15 spin-polarized electrons in a two-dimensional parabolic dot

N = 15 spin-polarized electrons have H = Σ½(pᵢ² + rᵢ²) + ΣV(rᵢⱼ) on ℝ², in oscillator units, with V = 10/r for each of 105 pair distances r. The ratio of the oscillator length to the effective Bohr radius is thus 10. E is the ground-state energy.

Bounds are rounded outwards (lower ones down, upper ones up), and the constants in the tangent and Onsager bounds in the safe direction. Gaps come from the printed numbers.

Filling shells gives 1 × 1 + 2 × 2 + 3 × 3 + 4 × 4 + 5 × 5 = 55 for V = 0, of which 54 is internal. Keeping fractions x of the internal kinetic energy and y of the trap leaves 54√(xy).

Tangent: convexity in r² gives 1/r ≥ 3/(2 × 5.45) − r²/(2 × 5.45³). Over 105 pairs that uses 15 × 10/5.45³ ≤ 0.92663 of the trap, so E ≥ 1 + 54√0.07337 + 1575/5.45, at least 304.61.

Pairs: give them 0.6 of the kinetic energy and 0.97 of the trap, as 1.2p²/15 + 0.97r²/30 + 10/r each. Its levels are certified to be at least 2.8853 in odd states. So E ≥ 1 + 54√(0.4 × 0.03) + 105 × 2.8853 ≥ 309.87. Giving them everything, as Hall and Post do, yields 310.02, which is better.

Onsager: centre a countercharge 15 on the centre of mass, ρ = 0, with surface density ∝ √(7.25² − ρ²). In the plane its potential is at least 11.25π(1 − ρ²/105.125)/7.25, and its self-energy is 67.5π/7.25. Spreading each electron on a sphere of radius 7.25/√45 costs at most √45/7.25. As field energy is positive, ΣV + 0.927446 × ½Σρᵢ² ≥ 10 × (43.8739 − 13.8791) up to rounding, so E ≥ 1 + 54√0.072554 + 299.9480, at least 315.49.

From above, take the closed-shell determinant at internal frequency Ω. By relative quanta q, with 1/r in units of √(πΩ/2):
q | pairs | ⟨1/r⟩ | product
1 | 165/4 | 1/2 | 20.6250
3 | 585/16 | 3/8 | 13.7109
5 | 165/8 | 5/16 | 6.4453
7 | 105/16 | 35/128 | 1.7944
The sum is 42.5756, so the energy is 1 + 27(Ω + 1/Ω) + 533.6060√Ω, and Ω = 0.21 gives E ≤ 379.78.

Relative to the shift 379.78 − 55, the gaps are 23% for the tangent, 21% for pairs and 20% for Onsager, so 315.49 ≤ E ≤ 379.78.

For other N:
N | free | tangent point | tangent bound | radius | Onsager | Ω | upper
7 | 18 | 4.25 | 80.16 | 5.7 | 71.87 | 0.26 | 96.39
14 | 50 | 5.3 | 270.51 | 7.05 | 277.19 | 0.22 | 336.55
16 | 61 | 5.55 | 340.51 | 7.4 | 356.10 | 0.21 | 426.19
30 | 156 | 6.8 | 993.76 | 9.05 | 1125.79 | 0.18 | 1277.41